Order of two Bloch levels at Γ in a face-centred cubic lattice with space group F4̄3m

A particle in the infinite continuum has H = −∇² + V, with

V = −0.4 C₁ − 0.5 C₂
C₁ = cos x cos y cos z
C₂ = sin x sin y sin z

Lengths are in units of a/2π and energies of (2πħ/a)²/2m, for a cube of side a. Reciprocal vectors G = (h, j, l) have integer entries that are all even or all odd, and |G|² = h² + j² + l².

At Bloch vector k = (0, 0, 0), sector A is even under (x, y, z) → (x, −y, −z), and odd under (−y, −x, z). Sector B is even under (−y, −x, z), (−z, y, −x) and (z, y, x). Bound their lowest levels, E_A and E_B, and Δ = E_B − E_A. “+ cyclic” adds the two images, under x → y → z → x, of all the terms before it in its sum.

Bounds and percentage ranges are rounded outwards (lower limits down, upper ones up). Percentages and bounds on Δ come from the printed numbers.

Term by term V ≥ −(0.4×1 + 0.5×1) = −0.9, and subdividing the cell proves V ≥ v = −0.501.

Sector A has symmetrized waves of kinetic energy 4, 8, 11, …, of which nine are needed.

function | kinetic energy t | mean square
f₁ = cos 2x − cos 2y | 4 | 1
f₂ = cos 2x cos 2z − cos 2y cos 2z | 8 | 1/2
f₃ = cos 3x cos y cos z − cos x cos 3y cos z | 11 | 1/4
f₄ = sin 3x sin y sin z − sin x sin 3y sin z | 11 | 1/4
f₅ = cos 4x − cos 4y | 16 | 1
f₆ = cos 4x cos 2y − cos 2x cos 4y | 20 | 1/2
f₇ = cos 4x cos 2z − cos 4y cos 2z | 20 | 1/2
f₈ = cos 4x cos 2y cos 2z − cos 2x cos 4y cos 2z | 24 | 1/4
f₉ = sin 4x sin 2y sin 2z − sin 2x sin 4y sin 2z | 24 | 1/4

C₁f₁ = (1/2) f₃
C₂f₁ = (1/2) f₄
Vf₁ = −0.2 f₃ − 0.25 f₄
C₁f₄ = (1/8) f₉
C₂f₄ = (1/8) f₁ − (1/8) f₂ − (1/8) f₅ + (1/8) f₆ + (1/8) f₇ − (1/8) f₈
Vf₄ = −0.0625 f₁ + 0.0625 f₂ + 0.0625 f₅ − 0.0625 f₆ − 0.0625 f₇ + 0.0625 f₈ − 0.05 f₉

So f₁ has energy θ = 4, and squared couplings (after normalization) w₃ = 0.2²/4 = 0.01 and w₄ = 0.25²/4 = 0.015625. Orthogonal to f₁ and f₄, H ≥ t + v ≥ 8 − 0.501 = 7.499. So E = 3.9962 is a lower bound if the Schur complement of H − E on f₁ and f₄ is nonnegative. Each other function lowers that by at most the product of its couplings over t + v − E, which leaves [[a, b], [b, c]], with
a = 0.0038 − 0.01/6.5028 ≥ 0.00226
c = 1.75095 − (1/512)/3.5028 − (1/256)/11.5028 − (1/256)/15.5028 − (41/25600)/19.5028 ≥ 1.74971
b = −0.0625
As a > 0 and ac ≥ b², E_A ≥ 3.9962. From above, f₁ + u f₄ has energy (4 − 0.125 u + 2.75 u²)/(1 + 0.25 u²), and u = 0.036 gives E_A ≤ 3.9978.

Sector B starts at t = 0, 3, 3, …, of which seven are needed.

function | t | mean square
g₁ = 1 | 0 | 1
g₂ = cos x cos y cos z | 3 | 1/8
g₃ = sin x sin y sin z | 3 | 1/8
g₄ = cos 2x + cos 2y + cos 2z | 4 | 3/2
g₅ = cos(2x + 2y) + cos(2x − 2y) + cyclic | 8 | 3
g₆ = cos 2x cos 2y cos 2z | 12 | 1/8
g₇ = sin 2x sin 2y sin 2z | 12 | 1/8

C₁g₁ = g₂
C₂g₁ = g₃
Vg₁ = −0.4 g₂ − 0.5 g₃
C₁g₃ = (1/8) g₇
C₂g₃ = (1/8) g₁ − (1/8) g₄ + (1/16) g₅ − (1/8) g₆
Vg₃ = −0.0625 g₁ + 0.0625 g₄ − 0.03125 g₅ + 0.0625 g₆ − 0.05 g₇

Here θ = 0, and w₂ = 0.4²/8 = 0.02 and w₃ = 0.5²/8 = 0.03125. Keeping g₁ and g₃, with E = −0.0184 below 3 − 0.501:
a = 0.0184 − 0.02/2.5174 ≥ 0.01045
c = 0.3773 − (3/512)/3.5174 − (3/1024)/7.5174 − (41/51200)/11.5174 ≥ 0.37517
b = −0.0625
As a > 0 and ac ≥ b², E_B ≥ −0.0184. From above, g₁ + u g₃ has energy (−0.125 u + 0.375 u²)/(1 + 0.125 u²), and u = 0.17 gives E_B ≤ −0.0103.

So far −4.0162 ≤ Δ ≤ −4.0065, which already puts B lower. Now let P project on a sector's n functions of least kinetic energy, listed above or not. Ritz's upper bound ignores the rest. Schur's lower bound keeps the couplings to them, but lowers V to −0.501 among them. Aronszajn's lowers W = V + 0.501 ≥ 0 to WP(PWP)⁻¹PW, and also bounds the second level, which Temple's inequality needs.

sector | n | Ritz (upper) | Schur | Aronszajn | Temple | (upper − best lower)/splitting | time
A | 1 | 4.0000 | 3.9960 | 3.9960 | 3.9926 | 0.10% | 4 ms
A | 4 | 3.9963412 | 3.9963400 | 3.9963400 | 3.9963367 | 3.0×10⁻⁵% | 3 ms
A | 10 | 3.99634023 | 3.99634005 | 3.99634005 | 3.99633938 | 4.5×10⁻⁶% | 2 ms
B | 1 | 0.000 | −0.021 | −0.020 | −0.021 | 0.50% | 4 ms
B | 3 | −0.016987 | −0.017025 | −0.017025 | −0.017081 | 0.00095% | 4 ms
B | 7 | −0.0170192 | −0.0170224 | −0.0170224 | −0.0170315 | 8.0×10⁻⁵% | 3 ms

Hence −4.01336263 ≤ Δ ≤ −4.01335925, and B is lower. Among all the levels at this k (uncertified), E_A is shared by bands 10 and 11 and E_B is band 1.

First-order perturbation theory gives Δ = −4. Second order gives 4 − 0.025625/7 ≈ 3.996339286 for A, which is provably too low, by 0.000019% to 0.000024% of |Δ|. For B it gives 0 − 0.05125/3 ≈ −0.017083333, which is provably too low, by 0.0015% to 0.0016% of |Δ|.

Against E_B ≈ −0.01702226 (from a more precise calculation), at n = 3 the Ritz value, −0.01698714, is 0.00003512 too high and the Schur bound, −0.01702492, is 0.00000266 too low. The omitted part of the state has mean kinetic energy 7.1 and mean potential −0.01 (uncertified), where the bound assumes −0.501. Giving every omitted function the least of their kinetic energies, 4, makes the Schur bound −0.01706485, which multiplies its error by 16. Using the floor −0.9 instead makes the Schur bound −0.01702742, which multiplies its error by 1.9.